Frustrating spins 1/2 on a 12-site fragment of the triangular lattice

All 12 sites have spin s = 1/2. H = Σ J Sᵢ·Sⱼ over 19 bonds:
J = 1 on 1–2, 1–3, 2–5, 2–6, 3–6, 3–7, 4–8, 5–9, 6–9, 6–10, 7–8, 7–10, 8–11, 9–12, 10–12
J = x on 2–3, 5–6, 6–7, 9–10
As x rises from 0, bound the first point x* at which the ground state's total spin changes.

Bounds are rounded outwards (lower ones down, upper ones up), and the intercepts and slopes of the states' lines are rounded up. Percentages come from the printed bounds.

Write H = A + xB. For x ≤ 0, Lieb–Mattis applies to the sublattices {1,4,5,6,7,11,12} and {2,3,8,9,10}, of spins 7×1/2 = 7/2 and 5×1/2 = 5/2, so S = 1. Let E be the lowest energy with S = 1, and F that of the other 6 sectors. Certified diagonalization (<0.1 s) gives, at x = 0:
S | multiplets | energy ≥ | slope ⟨B⟩ ≤
0 | 132 | −5.708 | 0.830
1 | 297 | −5.896 | 0.851
2 | 275 | −4.960 | 0.850
3 | 154 | −3.476 | 0.830
4 | 54 | −1.602 | 0.826
The 2 sectors left out have energy ≥ 0.720.

Split B into solvable pieces, with S(…) summing spins:
  S₆·S(5,7) ≥ −(1/2)×(1 + 1) = −1
  S₂·S₃ ≥ −(1/2)×(1/2 + 1) = −0.75; likewise S₉·S₁₀
So B ≥ −1 − 2×0.75 = −2.5. By Weyl, F ≥ −5.708 − 2.5x while E's state at x = 0 gives E ≤ −5.895 + 0.851x, so x* ≥ 0.187/3.351 ≥ 0.0558.

E and F are concave, so they lie above their chords and below their states' lines ⟨A⟩ + x⟨B⟩. The spin holds while one of E's lines is under F's chords, and has changed once one of F's lines is under E's chords. A coarse scan first finds the spin changed at x = 1.5, so start there.
x = 1.5: E ≥ −5.359 with line −3.205 − 1.435x, and F ≥ −5.374 (S = 0) with line −3.012 − 1.573x.
  −5.895 + 0.851x minus F's chord is −0.187 at 0 and 0.7555 at 1.5, so x* ≥ 1.5×0.187/0.9425 ≥ 0.29.
  −3.012 − 1.573x minus E's chord is 2.884 at 0 and −0.0125 at 1.5, so x* ≤ 1.5×2.884/2.8965 ≤ 1.50.
x = 1: E ≥ −5.198 with line −5.58 + 0.384x, and F ≥ −5.079 (S = 0) with line −5.277 + 0.2x.
  [0, 1] is safe: at worst, where two of E's lines meet at 0.315/0.467, −5.320 < −5.284.
  −5.58 + 0.384x minus F's chord is −0.117 at 1 and 0.37 at 1.5, so x* ≥ 1 + 0.5×0.117/0.487 ≥ 1.12.
x = 1.3: E ≥ −5.176 with line −4.658 − 0.397x, and F ≥ −5.138 (S = 0) with line −4.178 − 0.737x.
  [1, 1.3] is safe: at worst, where two of E's lines meet at 0.922/0.781, −5.126 < −5.115.
  −4.658 − 0.397x minus F's chord is −0.0361 at 1.3 and 0.1205 at 1.5, so x* ≥ 1.3 + 0.2×0.0361/0.1566 ≥ 1.34.
  −3.012 − 1.573x minus E's chord is 0.1191 at 1.3 and −0.0125 at 1.5, so x* ≤ 1.3 + 0.2×0.1191/0.1316 ≤ 1.49.
x = 1.4: E ≥ −5.241 with line −3.961 − 0.913x, and F ≥ −5.235 (S = 0) with line −3.571 − 1.187x.
  [1.3, 1.4] is safe: at worst, at 1.4, −5.239 < −5.235.
  −3.961 − 0.913x minus F's chord is −0.0042 at 1.4 and 0.0435 at 1.5, so x* ≥ 1.4 + 0.1×0.0042/0.0477 ≥ 1.408.
  −3.012 − 1.573x minus E's chord is 0.0268 at 1.4 and −0.0125 at 1.5, so x* ≤ 1.4 + 0.1×0.0268/0.0393 ≤ 1.469.
x = 1.45: E ≥ −5.2931 with line −3.5723 − 1.1866x, and F ≥ −5.2988 (S = 0) with line −3.2776 − 1.3938x.
  −3.961 − 0.913x minus F's chord is −0.0042 at 1.4 and 0.01395 at 1.45, so x* ≥ 1.4 + 0.05×0.0042/0.01815 ≥ 1.411.
  −3.2776 − 1.3938x minus E's chord is 0.01208 at 1.4 and −0.00551 at 1.45, so x* ≤ 1.4 + 0.05×0.01208/0.01759 ≤ 1.435.
x = 1.42: E ≥ −5.2599 with line −3.8055 − 1.0241x, and F ≥ −5.2588 (S = 0) with line −3.4515 − 1.2726x.
  [1.4, 1.42] is safe: at worst, at 1.42, −5.2597 < −5.2588.
  −3.8055 − 1.0241x minus F's chord is −0.000922 at 1.42 and 0.008355 at 1.45, so x* ≥ 1.42 + 0.03×0.000922/0.009277 ≥ 1.4229.
  −3.4515 − 1.2726x minus E's chord is 0.001308 at 1.42 and −0.00367 at 1.45, so x* ≤ 1.42 + 0.03×0.001308/0.004978 ≤ 1.4279.
x = 1.43: E ≥ −5.2704 with line −3.7273 − 1.079x, and F ≥ −5.2718 (S = 0) with line −3.3925 − 1.314x.
  −3.8055 − 1.0241x minus F's chord is −0.000922 at 1.42 and 0.001837 at 1.43, so x* ≥ 1.42 + 0.01×0.000922/0.002759 ≥ 1.4233.
  −3.3925 − 1.314x minus E's chord is 0.00152 at 1.42 and −0.00112 at 1.43, so x* ≤ 1.42 + 0.01×0.00152/0.00264 ≤ 1.4258.

So 1.4233 ≤ x* ≤ 1.4258. The width is 0.18% of the lower end, and Weyl's bound reached 3.9% of that end. Classical spins start to cant near 0.719. Further diagonalization finds a ground state with S = 0 at x = 1.43, 1.5, 2, 3, 5 and 10.